Quantum Max Cut on a graph with 7 vertices and 12 edges

On 7 qubits, hᵢⱼ = (1 − SWAPᵢⱼ)/2 projects on a singlet. Bound the top eigenvalue λ of Σ hᵢⱼ over the 12 edges 1–2, 1–5, 2–3, 2–5, 3–4, 3–7, 4–5, 4–6, 4–7, 5–6, 5–7, 6–7.

Bounds are rounded outwards (lower ones down, upper ones up). Percentages come from the printed bounds, and the share of λ that the matching achieves is rounded down.

Any state's score bounds λ from below. A maximum cut, {1,2,4,7} | {3,5,6}, misses 1–2, 4–7, 5–6, and scores 9/2 as a product state. Singlets on the matching 1–5, 3–7, 4–6 leave 1/4 on the other edges, and score 3 + 9/4 = 5.25.

From above, a star of d edges has Σh ≤ (d+1)/2, so the positive parts of 2⟨h⟩ − 1 form a fractional matching. Its dual, yᵢ + yⱼ ≥ 1 with y = 1/2 on every vertex, gives λ ≤ (12 + 3.5)/2 = 7.75.

Squares of Hermitian operators are nonnegative, and expand by h² = h and {hᵢⱼ, hᵢₖ} = (hᵢⱼ + hᵢₖ − hⱼₖ)/2. Images are under (4 7).
  (3 − 2h₂₃ − (h₃₄ + h₃₇))² = 9 − 6h₂₃ − 3.5(h₃₄ + h₃₇) − (h₂₄ + h₂₇) − 0.5h₄₇, weight 53
  (10 − 3h₃₄ − 6(h₄₅ + h₄₆ + h₄₇))² = 100 − 24h₃₄ − 39(h₄₅ + h₄₆ + h₄₇) − 9(h₃₅ + h₃₆ + h₃₇) − 18(h₅₆ + h₅₇ + h₆₇), weight 4, 2 images
  (3 − 2(h₁₂ + h₁₅ + h₂₅))² = 9 − 6(h₁₂ + h₁₅ + h₂₅), weight 53
  (3 − 2(h₄₅ + h₄₆ + h₅₆))² = 9 − 6(h₄₅ + h₄₆ + h₅₆), weight 15, 2 images
The weighted sum is ≥ 0, with constant 53×9 + 2×4×100 + 53×9 + 2×15×9 = 2024. Dropping non-edges, each coefficient of −h should reach 318:
  1–2: 53×6 = 318
  1–5: 53×6 = 318
  2–3: 53×6 = 318
  2–5: 53×6 = 318
  3–4, 3–7: 53×3.5 + 4×24 + 4×9 = 317.5, short by 0.5 each
  4–5, 5–7: 4×39 + 4×18 + 15×6 = 318
  4–6, 6–7: 4×39 + 4×18 + 15×6 = 318
  4–7: 53×0.5 + 2×4×39 = 338.5
  5–6: 2×4×18 + 2×15×6 = 324
Since h ≤ 1, λ ≤ (2024 + 1)/318 < 6.3680.

Diagonalization certifies 6.03224 ≤ λ ≤ 6.03225. Measured from the lower end, the stars are 28% off and these squares 5.6%. At level k of a hierarchy, a semidefinite program finds the best sum of squares of degree-k polynomials in Paulis or swaps:
  Pauli level 1 (16 moments): λ ≤ 7.8163, 30% off
  swap level 1 (81 moments): λ ≤ 6.1249, 1.5% off
  Pauli level 2 (81 moments): λ ≤ 6.0592, 0.45% off
  swap level 2 (141 moments, 0.5 s): λ ≤ 6.03225, <0.001% off

Uncertified ⟨h⟩ at swap level 1 (in brackets, the top eigenstate), for one edge of each symmetry class: 0.49 (0.40) on 1–2, 0.43 (0.32) on 1–5, 0.72 (0.73) on 2–3, 0.53 (0.66) on 2–5, 0.60 (0.60) on 3–4, 0.58 (0.62) on 4–5, 0.67 (0.72) on 4–6, 0.09 (0.00) on 4–7, 0.16 (0.05) on 5–6. The relaxation puts 7.631 on the 21 pairs within {1…7}, where a total spin ≥ 1/2 allows (7 − 1)(7 + 3)/8 = 7.5. That constraint alone gives 6.0890, closing 39% of the gap.

Total spin 7/2 scores 0. For each lower total spin S, the top eigenvalue, and its bound from swap level 1 with ⟨hS²⟩ = S(S+1)⟨h⟩ imposed:
  S = 5/2, irrep [6,1], dimension 7 − 1 = 6: 3.167; bound 3.167
  S = 3/2, irrep [5,2], dimension 21 − 7 = 14: 5.145; bound 5.154
  S = 1/2, irrep [4,3], dimension 35 − 21 = 14: 6.032; bound 6.076
Only S = 1/2 has a bound reaching λ.

By the printed squares alone, the matching achieves 5.25/6.3680 ≥ 82.4% of λ.